Bounds on the lowest ²Σ⁺ and ⁴Π levels of BeLiHe⁶⁺ (line, R = 0.5 bohr)

Three electrons move in the continuum around fixed nuclei: Be, He and Li lie on a line in that order, with spacing R, where R = 0.5. In atomic units Ĥ = h₁ + h₂ + h₃ + 1/r₁₂ + 1/r₁₃ + 1/r₂₃, with h = −∇²/2 − 4/r_Be − 2/r_He − 3/r_Li. Energies omit the nuclear repulsion, 6/0.5 + 8/0.5 + 12/1 = 40. The point group is C∞v, of whose rotations about the z axis only multiples of 45° are used to sort the states. In each of the sectors ²Σ⁺ (totally symmetric) and ⁴Π (transforming like x), the levels are E₀ ≤ E₁ ≤ …, with each multiplet counted once. Enclose E₀.

Bounds are rounded outwards (lower ones and ρ down, upper ones up). Percentage gaps come from the printed numbers.

The simplest bound unites the centres. With the hydrogen-like g_A = −∇²/2 − 9/r_A, h = (4/9)g_Be + (2/9)g_He + (1/3)g_Li, so dropping the repulsion and filling each g's shells gives at least −91.125 for doublets (1s² 2s) and −60.75 for quartets (1s 2s 2p). The states of h below −1.92 are counted by the eigenvalues above 1 of its Birman–Schwinger kernel. Expanding that in 1950 Sturmians, with a bound on the rest, shows that eigenvalue number 31 is at most 0.976, so there are only 30: 10×σ + 6×π + 3×δ + φ. Gaussian orbitals |i⟩ approximate those, and 3×σ + 2×π more allow for correlation. Bounds on their residuals prove h ≥ Σ eᵢ|i⟩⟨i| − 1.92(1 − P), where P projects on all 37. These are the main ones used below, with their radius about the centre of charge, their mean inverse distance from each kind of centre (which shows where they sit) and their e:

orbital | √⟨r²⟩ | ⟨1/r_Be⟩ | ⟨1/r_He⟩ | ⟨1/r_Li⟩ | e
1σ | 0.500 | 3.40 | 2.68 | 1.49 | −15.836
2σ | 0.646 | 2.07 | 2.06 | 2.84 | −11.914
1π | 0.866 | 1.34 | 1.47 | 1.18 | −7.201
3σ | 0.974 | 1.46 | 1.87 | 1.57 | −6.524
4σ | 1.2 | 1.30 | 1.08 | 1.11 | −5.574
2π | 1.2 | 1.00 | 0.98 | 1.02 | −4.598
1δ | 1.4 | 0.80 | 0.84 | 0.77 | −3.960
3π | 1.9 | 0.71 | 0.76 | 0.66 | −3.597
4π | 2.0 | 0.60 | 0.59 | 0.61 | −2.625
1φ | 2.2 | 0.51 | 0.52 | 0.50 | −2.405

Without repulsion a configuration has its bare energy, the sum of its e. Bazley's projection restores part of the repulsion: by Cauchy–Schwarz, 1/r₁₂ is at least the operator that is (Q r₁₂ Q)⁻¹ on a set Q of orbital pairs and 0 elsewhere. One use of it is to split Ĥ into pairs, as half the sum of hᵢ + hⱼ + 2/rᵢⱼ. Each term is then above −25.396 (³Σ⁺) as a triplet and −27.808 (¹Σ⁺) as a singlet. That gives (3/4)(−25.396 − 27.808) ≥ −39.903 for doublets, which have on average 3/2 pairs of each kind, and (3/2)(−25.396) ≥ −38.094 for quartets, whose three pairs are all triplets. With the three projected repulsions kept together, a state with an electron outside P is only known to lie above the other two electrons' bound plus that electron's −1.92. That is a ceiling on the bounds, at −29.655 − 1.92 = −31.575 for doublets and −26.556 − 1.92 = −28.476 for quartets. With all pairs in Q, the sectors with the lowest bounds are:

sector | lowest configuration | bare | configurations | E₀ ≥
²Σ⁺ | (1σ)² 2σ | −15.836 − 15.836 − 11.914 = −43.586 | 1933 | −38.847
²Π | (1σ)² 1π | −15.836 − 15.836 − 7.201 = −38.873 | 2816 | −34.546
²Δ | (1σ)² 1δ | −15.836 − 15.836 − 3.960 = −35.632 | 2081 | −32.185
²Φ | (1σ)² 1φ | −15.836 − 15.836 − 2.405 = −34.077 | 1402 | ceiling
⁴Π | 1σ 2σ 1π | −15.836 − 11.914 − 7.201 = −34.951 | 1313 | −31.567
⁴Σ⁺ | 1σ 2σ 3σ | −15.836 − 11.914 − 6.524 = −34.274 | 797 | −30.991
⁴Δ | 1σ 2σ 1δ | −15.836 − 11.914 − 3.960 = −31.710 | 955 | −29.111
⁴Σ⁻ | 1σ (1π)² | −15.836 − 7.201 − 7.201 = −30.238 | 667 | ceiling
⁴Φ | 1σ 2σ 1φ | −15.836 − 11.914 − 2.405 = −30.155 | 634 | ceiling

The next bare energies in ²Σ⁺ are 1σ (2σ)² at −39.664, (1σ)² 3σ at −38.196 and (1σ)² 4σ at −37.246. The next bare energies in ⁴Π are 1σ 2σ 2π at −32.348, 1σ 2σ 3π at −31.347 and 1σ 2σ 4π at −30.375. With Q limited to pairs of the lowest orbitals (15 s in all), the ceiling and the first two levels' bounds are:

orbitals | ²Σ⁺ ceiling | E₀ ≥ | E₁ ≥ | ⁴Π ceiling | E₀ ≥ | E₁ ≥
2 | −31.802 | −39.348 | −36.407 | −28.590 | −33.872 | −31.269
4 | −31.789 | −39.333 | −36.394 | −28.590 | −31.863 | −31.269
5 | −31.754 | −39.219 | −35.725 | −28.538 | −31.807 | −31.217
7 | −31.726 | −39.144 | −35.629 | −28.528 | −31.785 | −31.207
13 | −31.719 | −39.130 | −35.616 | −28.526 | −31.706 | −29.623
18 | −31.705 | −39.101 | −35.581 | −28.519 | −31.695 | −29.597
30 | −31.696 | −39.079 | −35.555 | −28.513 | −31.671 | −29.567
33 | −31.664 | −39.011 | −35.478 | −28.509 | −31.642 | −29.535
37 | −31.575 | −38.847 | −35.341 | −28.476 | −31.567 | −29.499

For a normalized ψ of K symmetrized correlated Gaussians, λ = ⟨Ĥ⟩ is an upper bound and r = (Ĥ − λ)ψ is the residual. If λ < ρ ≤ E₁, then (Ĥ − E₀)(Ĥ − ρ) ≥ 0, which gives Temple's E₀ ≥ λ − ‖r‖²/(ρ − λ). Even with half its kinetic energy, h is certified to stay above −25. So with T the electrons' kinetic energy and any s > 0, Ĥ + c ≥ (T + s)/2 for c = 75 + s/2. Dividing the product by Ĥ + c discounts the residual's short wavelengths, and gives the weighted bound E₀ ≥ λ − μ(ρ + c)/(ρ − λ) for a certified μ ≥ 2⟨r|(T + s)⁻¹|r⟩. Both norms are rounded up far enough to cover the rounding of λ.

²Σ⁺ has ρ = −35.35, s = 20 and c = 85:

K | λ | ‖r‖² | μ | Temple's bound | weighted bound | seconds
4 | −37.725 | 156 | 1.13 | −103.5 | −61.348 | 0.09
8 | −38.181 | 115 | 0.564 | −78.9 | −48.073 | 0.2
16 | −38.431 | 79.2 | 0.272 | −64.2 | −42.815 | 0.5
32 | −38.532 | 51.1 | 0.0945 | −54.6 | −40.007 | 1.2
64 | −38.569 | 30.0 | 0.0278 | −47.89 | −38.998 | 4.6
128 | −38.579 | 15.6 | 0.00665 | −43.42 | −38.682 | 18
256 | −38.5819 | 7.76 | 0.00145 | −40.99 | −38.6042 | 70

In the last row ρ − λ = 3.2319, so the weighted bound subtracts 0.00145·49.65/3.2319 ≤ 0.0223.

⁴Π has ρ = −29.499, s = 20 and c = 85 (its Gaussians also reach ⁴Φ, which Bazley's bound puts above −28.476):

K | λ | ‖r‖² | μ | Temple's bound | weighted bound | seconds
4 | −30.887 | 112 | 0.822 | −111.6 | −63.756 | 0.1
8 | −31.237 | 76.2 | 0.338 | −75.1 | −42.031 | 0.3
16 | −31.396 | 55.3 | 0.160 | −60.6 | −36.078 | 0.9
32 | −31.465 | 32.6 | 0.0531 | −48.1 | −32.965 | 2.8
64 | −31.486 | 20.5 | 0.0189 | −41.9 | −32.014 | 9.3
128 | −31.493 | 10.6 | 0.00422 | −36.81 | −31.611 | 37
256 | −31.4952 | 6.53 | 0.00116 | −34.77 | −31.5275 | 140

In the last row ρ − λ = 1.9962, so the weighted bound subtracts 0.00116·55.501/1.9962 ≤ 0.0323.

Here are the lower bounds together. In brackets is each one's gap to the best upper bound, relative to the ionization energy (the ion's ground energy, from a separate trial function, less this level's upper bound: −29.511 + 38.581 = 9.070 for ²Σ⁺) and the mean electron repulsion (3.308 for ⁴Π).

method | ²Σ⁺ | ⁴Π
united centres | −91.125 (579%) | −60.75 (884%)
bare | −43.586 (55%) | −34.951 (104%)
pairs | −39.903 (15%) | −38.094 (199%)
Bazley, 37 orbitals | −38.847 (2.9%) | −31.567 (2.2%)
Temple | −40.99 (27%) | −34.77 (99%)
weighted | −38.6042 (0.25%) | −31.5275 (0.98%)
E₀ ∈ | [−38.6042, −38.5819] | [−31.5275, −31.4952]

⁴Π − ²Σ⁺ is in [7.0544, 7.1090], and the first row whose bound on ⁴Π proves that order is "bare". Adding 40 for the centres puts ²Σ⁺ above 1.395, at least 19.492 above separated ground-state Be²⁺ + Li²⁺ + He²⁺ (at most −(4 − 5/16)² − 9/2 ≤ −18.097, by a screened 1s² trial function). Adding 40 for the centres puts ⁴Π above 8.472, at least 22.972 above separated ground-state Be³⁺ + Li²⁺ + He⁺ (−8 − 9/2 − 2 = −14.5). The lowest doublet is ²Σ⁺, as the same methods give ²Π ≥ −34.546, ²Δ ≥ −32.185 and at least −31.575 in every other sector. The lowest quartet is ⁴Π, as the same methods give ⁴Σ⁺ ≥ −30.991, ⁴Δ ≥ −29.111 and at least −28.476 in every other sector. The last trial functions have these means, which are not bounds (Σ runs over the electrons or their pairs, and equivalent centres are averaged):

state | kinetic energy | r₁₂ | Σ1/rᵢⱼ | Σ1/r_Be | Σ1/r_He | Σ1/r_Li
²Σ⁺ | 21.853 | 0.824 | 4.773 | 8.365 | 7.061 | 5.876
⁴Π | 19.563 | 1.05 | 3.308 | 6.581 | 5.879 | 5.429